Quenched free energy of a disordered hard-core gas on a chain

No two neighbouring sites of an infinite chain may both be occupied. A step adds a site, with weight u if occupied or v if empty. Steps are independently of type A with (u, v) = (4, 1) or B with (u, v) = (1, 4), with probabilities 3/4 and 1/4. Bound γ = lim ⟨ln Z⟩/N = −βf per step.

Bounds are rounded outwards (lower ones down, upper ones up), and the gaps between them come from the printed numbers.

The state is the last site, empty or occupied. From the old state (row) to the new (column), the transfer matrices are A = [1 4; 1 0] and B = [4 1; 4 0].

By Jensen, averaging Z itself bounds γ from above: (3/4)A + (1/4)B = [7 13; 7 0]/4 has the characteristic polynomial 16λ² − 28λ − 91 and top eigenvalue (7 + √413)/8 ≈ 3.4153, so γ ≤ 1.2283. Multiplying each type's matrix by some c > 0 only adds ⟨ln c⟩ to γ, but can improve this annealed bound (Morita). Annealing shifts the types' frequencies to 0.591 and 0.409, and c = (5, 2) counters that. It gives [23 62; 23 0]/4, with eigenvalue (23 + √6233)/8 ≈ 12.7437, and subtracting (3/4) ln 5 + (1/4) ln 2 leaves γ ≤ 1.1647. Such weights on runs of 2, 3 and 4 steps give 1.16128, 1.16073 and 1.160536. From below, ln Z is convex in the entries' logarithms, so each entry may be replaced by its geometric mean: [1.4142 2.8284; 1.4142 0] has eigenvalue 2.8284, and γ ≥ 1.0397.

End the product of matrices with the column e = (2, 1), which doesn't change γ. A step M after the k steps W multiplies Z by a weighted mean of the ratios of WMe's components to We's, whatever came earlier. So the mean logarithms of the least and greatest ratio bound γ.
k = 0: Ae = (6, 2): 2 to 3; Be = (9, 8): 9/2 to 8. So (3/4) ln 2 + (1/4) ln(9/2) ≤ γ ≤ (3/4) ln 3 + (1/4) ln 8, or 0.895 ≤ γ ≤ 1.344.
k = 1: AAe = (14, 6): 7/3 to 3; ABe = (41, 9): 9/2 to 41/6; BAe = (26, 24): 26/9 to 3; BBe = (44, 36): 9/2 to 44/9. So (9/16) ln(7/3) + (1/4) ln(9/2) + (3/16) ln(26/9) ≤ γ ≤ (3/4) ln 3 + (3/16) ln(41/6) + (1/16) ln(44/9), or 1.051 ≤ γ ≤ 1.284.
k = 2: AAAe = (38, 14): 7/3 to 19/7; AABe = (77, 41): 11/2 to 41/6; ABAe = (122, 26): 26/9 to 122/41; ABBe = (188, 44): 188/41 to 44/9; BAAe = (62, 56): 7/3 to 31/13; BABe = (173, 164): 173/26 to 41/6; BBAe = (128, 104): 26/9 to 32/11; BBBe = (212, 176): 53/11 to 44/9. So 1.100 ≤ γ ≤ 1.207.
k = 3: AAAAe = (94, 38): 47/19 to 19/7; AAABe = (241, 77): 11/2 to 241/38; AABAe = (226, 122): 226/77 to 122/41; AABBe = (364, 188): 188/41 to 52/11; ABAAe = (286, 62): 143/61 to 31/13; ABABe = (829, 173): 173/26 to 829/122; ABBAe = (544, 128): 136/47 to 32/11; ABBBe = (916, 212): 53/11 to 229/47; BAAAe = (166, 152): 83/31 to 19/7; BAABe = (349, 308): 11/2 to 349/62; BABAe = (514, 488): 514/173 to 122/41; BABBe = (796, 752): 188/41 to 796/173; BBAAe = (304, 248): 19/8 to 31/13; BBABe = (856, 692): 173/26 to 107/16; BBBAe = (616, 512): 154/53 to 32/11; BBBBe = (1024, 848): 53/11 to 256/53. So 1.136 ≤ γ ≤ 1.190.

Gaps are relative to the plain annealed bound's excess over the last row's midpoint, 0.0678.
k | sequences | γ ≥ | γ ≤ | gap | time
3 | 16 | 1.136 | 1.190 | 80% | <0.01 s
4 | 32 | 1.146 | 1.172 | 38% | <0.01 s
5 | 64 | 1.155 | 1.168 | 19% | <0.01 s
6 | 128 | 1.1572 | 1.1631 | 8.7% | <0.01 s
7 | 256 | 1.1592 | 1.1621 | 4.3% | <0.01 s
8 | 512 | 1.1597 | 1.1611 | 2.1% | <0.01 s
10 | 2,048 | 1.16029 | 1.16061 | 0.47% | 0.02 s
12 | 8,192 | 1.160430 | 1.160503 | 0.11% | 0.05 s
14 | 32,768 | 1.160461 | 1.160478 | 0.025% | 0.2 s
16 | 131,072 | 1.1604681 | 1.1604720 | 0.0058% | 0.8 s
18 | 524,288 | 1.16046976 | 1.16047066 | 0.0013% | 3 s

The periodic chain AABA = [41 144; 21 80] grows at 1.1945 per step, above γ. Long pure stretches, with eigenvalues (1 + √17)/2 and 2 + 2√2, give 1.0991, below γ.